Squares of differential operators for a position-dependent mass

(a) On the line, with p = −i d/dx, let H = px²p + p² + 4x⁴ − 2x. Enclose E₀, the infimum of ⟨H⟩.
(b) As in (a), with H = px²p + p² + 4x⁴ − 4x.

Bounds are rounded outwards (lower ones down, upper ones up). Gaps and percentages come from the rounded numbers as printed.

(a) H is real, so take ψ real. Products are reduced by parts: ∫fψψ′ = −½∫f′ψ².

The squares
  4‖x²ψ + (3/16)ψ′ − (11/32)ψ‖² = ⟨(9/64)p² + 4x⁴ − (11/4)x² − (3/2)x + 121/256⟩
  ‖xψ′‖² = ⟨px²p⟩
  (55/64)‖ψ′ + (96/55)xψ − (3/22)ψ‖² = ⟨(55/64)p² + (144/55)x² − (9/22)x − 4179/2816⟩
  (29/220)‖xψ − (10/29)ψ‖² = ⟨(29/220)x² − (1/11)x + 5/319⟩
add up to ⟨H − 231/232⟩, so E₀ ≥ 231/232 > 0.995.

Mixing xψ′ into the squares does better:
  4‖x²ψ + (1/2)xψ′‖² = ⟨px²p + 4x⁴ − 6x²⟩
  ‖ψ′ + (12/5)xψ − (2/5)ψ‖² = ⟨p² + (144/25)x² − (48/25)x − 56/25⟩
  (6/25)‖xψ − (1/6)ψ‖² = ⟨(6/25)x² − (2/25)x + 1/150⟩
These add up to ⟨H − 67/30⟩, so E₀ ≥ 67/30 > 2.233.

The state e^(−7(x − 1/6)²/6) has ⟨px²p⟩ = 169/216, ⟨p²⟩ = 7/6, ⟨x⁴⟩ = 11065/63504 and ⟨x⟩ = 1/6, so E₀ ≤ 169/216 + 7/6 + 11065/15876 − 1/3 = 73433/31752 < 2.313.

So 2.233 ≤ E₀ ≤ 2.313, a gap of 3.1% of the height above the least value of H's Weyl symbol (2.56). Numerically (uncertified) E₀ ≈ 2.3063. On the same scale the lower bounds 0.995 and 2.233 miss it by 51% and 2.9%, and the upper by 0.26%.

(b) The squares
  4‖x²ψ + (3/10)ψ′ − (3/10)ψ‖² = ⟨(9/25)p² + 4x⁴ − (12/5)x² − (12/5)x + 9/25⟩
  ‖xψ′‖² = ⟨px²p⟩
  (16/25)‖ψ′ + (15/8)xψ − (11/16)ψ‖² = ⟨(16/25)p² + (9/4)x² − (33/20)x − 359/400⟩
  (3/20)‖xψ + (1/6)ψ‖² = ⟨(3/20)x² + (1/20)x + 1/240⟩
add up to ⟨H − 8/15⟩, so E₀ ≥ 8/15 > 0.533.

Mixing xψ′ into the squares does better:
  4‖x²ψ + (19/40)xψ′ + (3/40)ψ′ − (3/80)ψ‖² = ⟨(361/400)px²p + (57/200)pxp + (9/400)p² + 4x⁴ − 6x² − (3/5)x + 123/1600⟩
  (39/400)‖xψ′ − (19/13)ψ′ − (40/13)xψ + (27/26)ψ‖² = ⟨(39/400)px²p − (57/200)pxp + (1083/5200)p² + (12/13)x² − (3/130)x − 9039/20800⟩
  (10/13)‖ψ′ + (51/20)xψ − (833/1000)ψ‖² = ⟨(10/13)p² + (2601/520)x² − (42483/13000)x − 1856111/1300000⟩
  (3/40)‖xψ − (109/150)ψ‖² = ⟨(3/40)x² − (109/1000)x + 11881/300000⟩
These add up to ⟨H − 6547/3750⟩, so E₀ ≥ 6547/3750 > 1.745.

The state e^(−5(x − 1/4)²/4) has ⟨px²p⟩ = 53/64, ⟨p²⟩ = 5/4, ⟨x⁴⟩ = 1273/6400 and ⟨x⟩ = 1/4, so E₀ ≤ 53/64 + 5/4 + 1273/1600 − 1 = 1499/800 < 1.874.

So 1.745 ≤ E₀ ≤ 1.874, a gap of 4.0% of the height above the least value of H's Weyl symbol (3.24). Numerically (uncertified) E₀ ≈ 1.8476. On the same scale the lower bounds 0.533 and 1.745 miss it by 41% and 3.2%, and the upper by 0.81%.